54 particles with the Coulomb repulsion 1/r in a periodic 3D cell

54 identical classical particles lie in a periodic cell of volume 54, which is the primitive cell of an fcc lattice. They and their images interact by v(r) = 1/r, in a uniform neutralizing background. Enclose e₀, the least value of the energy per particle e.

Bounds are rounded outwards (lower ones down, upper ones up) after allowing for numerical error, which can move even a round value. Gaps come from the printed bounds.

The edges are 4.243, 4.243, 4.243, and the wave exp(2πik·x) with indices (n₁ n₂ n₃) has k² = q/36, where q = 3n₁² + 3n₂² + 3n₃² − 2n₁n₂ − 2n₁n₃ − 2n₂n₃. Take Ewald's split v = s + w with s = erfc(√π r)/r, and let a hat denote the Fourier transform. Then e = b + ½ Σ s(r) + ½ Σ m ŵ(k). The first sum is over a particle's partners and images, averaged over particles, and the second over k ≠ 0, with m = |Σ exp(2πik·x)|²/2916. The constant is b = [−ŝ(0) − w(0)]/2 = −1.5. Both sums are nonnegative, so e₀ ≥ −1.5001.

A Bravais lattice fits if its reciprocal basis has integer indices with determinant ±54. The best found are:
basis | q | first three r (partners) | ½ Σ s | ½ Σ m ŵ | e, at most
(1 −1 −3) (4 3 4) (2 4 0) | 35, 43, 44 | 1.033 (2), 1.054 (2), 1.119 (2) | 0.0293 | 0.0335 | −1.4372
(0 3 3) (3 2 −1) (4 2 4) | 36, 40, 44 | 1 (2), 1.054 (2), 1.144 (2) | 0.03039 | 0.03404 | −1.4355
(4 1 2) (1 3 4) (2 2 −2) | 35, 40, 44 | 1.033 (2), 1.054 (2), 1.077 (2) | 0.0306 | 0.0350 | −1.4344
(1 −1 −3) (2 −1 3) (3 4 0) | 35, 40, 51 | 0.984 (2), 1.074 (2), 1.125 (2) | 0.0310 | 0.0347 | −1.4343
The best of 304 numerical descents is lower by 0.0026. A particle's nearest partners average 0.15 at 1.01–1.02, 12.3 at 1.03–1.33 and 0.3 at 1.35–1.36, and its verified energy gives e₀ ≤ −1.4398.

Following Delsarte and Yudin, move a function g(x) = Σ g_k cos(2πk·x)/54 from the first sum to the second. Both stay nonnegative if g lies below s summed over images and g_k ≥ −ŵ(k), and the bound rises by [g₀ − g(0)]/2. Linear programs find g, and Taylor bounds on boxes prove the inequality. Gaps are relative to the 0.0602 between b and the upper bound. Unused waves have g_k = 0, so their ½ Σ m ŵ is dropped, which is listed for the best trial on the same scale. The relaxed (dual) optimum can give an unused wave an impossible m ≤ −0.002, and the first with k² < 5.5 is named.
q up to | waves | lower bound | gap | dropped | violated | seconds
12 | 58 | −1.4951 | 92% | 53% | m(2 2 0) = −0.83 | 0.2
24 | 136 | −1.4843 | 74% | 52% | m(3 3 1) = −0.21 | 0.2
43 | 306 | −1.4759 | 60% | 23% | m(5 5 3) = −0.062 | 0.8
84 | 868 | −1.4478 | 13% | under 0.1% | m(6 5 5) = −0.014 | 2.6
131 | 1590 | −1.4471 | 12% | under 0.1% | m(8 5 3) = −0.036 | 16
172 | 2420 | −1.4471 | 12% | under 0.1% | m(9 7 5) = −0.088 | 15
So −1.4471 ≤ e₀ ≤ −1.4398.

Some waves of the best certificate, with m averaged over those related by symmetry (uncertified; 0 means zero within the solvers' tolerance):
indices | number | q | k | ŵ | ŵ + g_k | m, relaxed | m, trial
(1 1 1) | 8 | 3 | 0.289 | 2.94 | 2.96 | 0 | 8×10⁻⁶
(1 1 0) | 6 | 4 | 0.333 | 2.02 | 2.03 | 0 | 2×10⁻⁷
(2 1 1) | 12 | 8 | 0.471 | 0.713 | 0.710 | 0 | 1×10⁻⁶
(3 3 2) | 24 | 24 | 0.816 | 0.0588 | 0.0408 | 0 | 5×10⁻⁵
(3 3 1) | 24 | 27 | 0.866 | 0.0402 | 0.0237 | 0 | 0.00039
(3 3 3) | 8 | 27 | 0.866 | 0.0402 | 0.0236 | 0 | 0.0032
(4 2 2) | 12 | 32 | 0.943 | 0.0219 | 0.00833 | 0 | 4×10⁻⁵
(4 3 2) | 48 | 35 | 0.986 | 0.0154 | 0.0043 | 0 | 0.0061
(3 3 0) | 6 | 36 | 1.000 | 0.0138 | 0.0031 | 0 | 0.0041
(4 3 3) | 24 | 36 | 1.000 | 0.0138 | 0.0032 | 0 | 0.027
(4 3 1) | 24 | 40 | 1.054 | 0.00873 | 0.00071 | 0 | 0.0096
(4 4 3) | 24 | 43 | 1.093 | 0.00625 | 0 | 0.071 | 0.12
(4 4 2) | 24 | 44 | 1.106 | 0.00560 | 0 | 0.17 | 0.069
(4 4 4) | 8 | 48 | 1.155 | 0.00362 | 0 | 0.25 | 0.25
(4 4 1) | 24 | 51 | 1.190 | 0.00262 | 0 | 0.10 | 0.11
(5 3 3) | 24 | 51 | 1.190 | 0.00262 | 0 | 0.099 | 0.034
(5 3 2) | 24 | 52 | 1.202 | 0.00236 | 0 | 0.042 | 0.011
(5 4 3) | 48 | 56 | 1.247 | 0.00154 | 0.00030 | 0 | 0.0053
(5 4 2) | 48 | 59 | 1.280 | 0.00113 | 0.00053 | 0 | 0.0042
(5 4 4) | 24 | 59 | 1.280 | 0.00113 | 0.00042 | 0 | 0.00061
Over all waves, and from unrounded values, the trial's ½ Σ (ŵ + g_k) m is 53% of the gap, with 14% from (4 3 3), and its pairs' s − g is the rest.

The infinite bcc crystal has e = −1.4442. That lies within the enclosure, so no frustration is proved.